Weighted clusters for the mixed-spin (1, 1/2) XXZ model on the two-sublattice square lattice, Δ = 0.5

Spins 1 (A sites) and 1/2 (B sites) sit on the infinite square lattice. Its 2D cell has two sites (A, B), and B(1,0) is B shifted by (1,0) cells. Each cell's four bonds are equivalent, with J = 1: A–B, A–B(1,0), A–B(0,1), A–B(1,1).
H = Σ J (SˣᵢSˣⱼ + SʸᵢSʸⱼ + Δ SᶻᵢSᶻⱼ) counts each bond once, with Δ = 0.5 and ħ = 1. Bound the ground-state energy per site, e.

Bounds are rounded outwards (lower ones down, upper ones up), and the levels in the term-by-term sum down. Unless stated otherwise, gaps and percentages come from the printed numbers.

Let t be the mean of ⟨SˣSˣ + SʸSʸ⟩ over the bonds and z that of ⟨SᶻSᶻ⟩ over the bonds. Then e = 2t + z. One bond splits by its total Sᶻ, with levels −0.125 ± √0.515625, 0.25. Term by term, e ≥ −2 × 0.8431 = −1.6862.

Any state bounds e from above. These repeat a unit along the given cell vectors, perhaps with commuting or disjoint gates on top, so that interval arithmetic can evaluate them on the infinite lattice.
optimized unit | repeated by | e ≤
two unentangled spins | (1,0) (0,1) | −1 + 10⁻⁶
two spins with 4 commuting gates exp(−iθSᶻSᶻ), one a bond, in local axes | (1,0) (0,1) | −1.1070
one 12-site cluster | (2,−2) (1,2) | −1.0825
one 12-site cluster joined by four 3-site gates | (2,−2) (1,2) | −1.1127

For Anderson's cluster bound, spread one cell's total couplings, 4 for t and 2 for z, over the matching terms in a cluster, to make an operator W. Averaged over its symmetry copies, ⟨W⟩ = 2e in the ground state, so e ≥ λ/2 for its lowest eigenvalue λ. The weights can be tuned, and other terms added with weights that cancel over equivalent places, since neither changes that average. These are six of 40 clusters tried with tuned weights, each the best trade-off of bound and simplicity in its size range, except V, picked as a weaker contrast:
I, B with two of its four neighbours: B, A(−1,0), A(0,−1)
II, B with its four neighbours: B, A, A(−1,0), A(0,−1), A(−1,−1)
III, B with its four neighbours and two further sites: B, A(−1,−1), A, A(−1,0), A(0,−1), B(−1,0), B(0,−1)
IV, a square with four of its eight neighbours: A, B, A(−1,0), B(0,1), A(0,1), A(0,−1), A(−1,1), A(−1,−1)
V, A with its four neighbours and four further sites: A, B, B(1,0), B(0,1), B(1,1), A(1,1), A(1,−1), A(−1,1), A(−1,−1)
VI, a square with six of its eight neighbours and two further sites: A, B, A(−1,0), B(0,1), A(0,−1), A(−1,−1), B(1,0), B(−1,0), B(1,1), B(−1,1), B(1,−1), B(−1,−1)

The table has certified lower bounds on e, with the number of free weights in brackets. The gap is from a row's best bound to the best trial state's energy, relative to that energy's magnitude, 1.1127.
cluster | sites | bonds | equal weights | tuned weights | added one- and two-site terms | added three-site terms | gap | seconds
I | 3 | 2 | −1.3562 | none free | none free | not run | 22% | <0.1
II | 5 | 4 | −1.1823 | none free | none free | none free | 6.3% | 0.1
III | 7 | 8 | −1.2280 | −1.1732 (8) | −1.1728 (18) | −1.1728 (58) | 5.4% | 1
IV | 8 | 8 | −1.1694 | −1.1672 (2) | −1.1631 (9) | −1.1631 (26) | 4.5% | 1
V | 9 | 8 | −1.2858 | −1.2460 (2) | −1.2457 (3) | −1.2457 (5) | 12% | 1
VI | 12 | 14 | −1.2623 | −1.1591 (12) | −1.1530 (55) | not run | 3.6% | 23
On VI, tuned weights close 69% of the gap from −1.2623 and added one- and two-site terms 4.1%. The 8 sites of IV beat the 9 of V by 0.0826.

Number the sites of IV from 1 to 8. Each row's terms share its weight evenly.
for | terms | equal weight | mean in a ground state of that W | tuned weight
t | 1–2, 1–4, 2–3, 3–4 | 2 | −0.540 | 2.5
t | 2–6, 2–8, 4–5, 4–7 | 2 | −0.559 | 1.5
z | 1–2, 1–4, 2–3, 3–4 | 1 | −0.068 | 0.6
z | 2–6, 2–8, 4–5, 4–7 | 1 | −0.072 | 1.4
Equal weights let t be −0.559 on 2–6 but −0.540 on the equivalent 1–2. Tuning gives these two terms the weights 0.38 and 0.63, and both means become −0.548 in a mixture of the tuned W's lowest states. For total Sᶻ = 0, 1, 2, 3, 4, W's lowest levels are −2.3343, −2.3220, −2.2832, −2.2108, −2.0853, and no other sector goes below the least of them. With these rounded weights, interval Cholesky factorization proves W ≥ −2.3343, so e ≥ −1.1672.

That optimum still tells apart operators that the lattice makes equivalent. Added terms equalize the sets (a) and (b) in turn, each the best of up to four tried, using four of the seven further free weights.
set | added terms | mean just before its turn | weight
(a) | SˣSˣ + SʸSʸ on 1–3 | 1.075 | 0.34
(a) | SˣSˣ + SʸSʸ on 1–5, 1–6, 3–7, 3–8 | 1.044 | −0.51
(a) | SˣSˣ + SʸSʸ on 5–7, 6–8 | 1.079 | 0.17
(b) | Sᶻ₁Sᶻ₃ | −0.057 | 0.34
(b) | Sᶻ₁Sᶻ₅, Sᶻ₃Sᶻ₇, Sᶻ₁Sᶻ₆, Sᶻ₃Sᶻ₈ | −0.072 | −0.5
(b) | Sᶻ₅Sᶻ₇, Sᶻ₆Sᶻ₈ | −0.057 | 0.16
The four earlier weights are now 2.7, 1.3, 0.5, 1.5. With this rounding, W ≥ −2.3265, so e ≥ −1.1633, a gain of 0.0039. With unrounded weights, the two steps bring 13% and 87% of the gain. The table's −1.1631 comes from a separate certificate, with all nine free weights tuned to seven decimals.

The best lower bound is the table's entry for VI with added one- and two-site terms, whose certificate isn't printed. So −1.1530 ≤ e ≤ −1.1127, which is 0.1127 to 0.1530 below the unentangled state's −1. Quantum Monte Carlo on 968 sites at temperature 1/20 gives an uncertified −1.1210 ± 0.0004, 79% of the way from the lower bound to the upper.
uncertified mean | optimum of cluster VI | best trial state | difference × coefficient in e
t | −0.5400 | −0.5214 | 0.0372
z | −0.0728 | −0.0701 | 0.0027
The last column adds up to 0.0399, which differs from cluster VI's gap of 0.0403 owing to rounding.

Retuning cluster IV, without added terms, at other values of Δ gives these bounds, beside its uncertified means:
Δ | e ≥ | t | z
−0.1 | −1.0892 | −0.55 | −0.06
0.1 | −1.1136 | −0.55 | −0.06
0.3 | −1.1396 | −0.55 | −0.07
0.7 | −1.1963 | −0.55 | −0.07
0.9 | −1.2270 | −0.54 | −0.08
1.3 | −1.4881 | −0.18 | −0.43
Used as a trial state at another Δ, the original ground state has energy e + (2z)(Δ − 0.5), which can't be below that row's bound. Since e ≤ −1.1127, Δ = 0.9 gives z ≥ (−1.2270 + 1.1127)/0.8 ≥ −0.143 and Δ = −0.1 gives z ≤ (−1.0892 + 1.1127)/(−1.2) ≤ −0.019.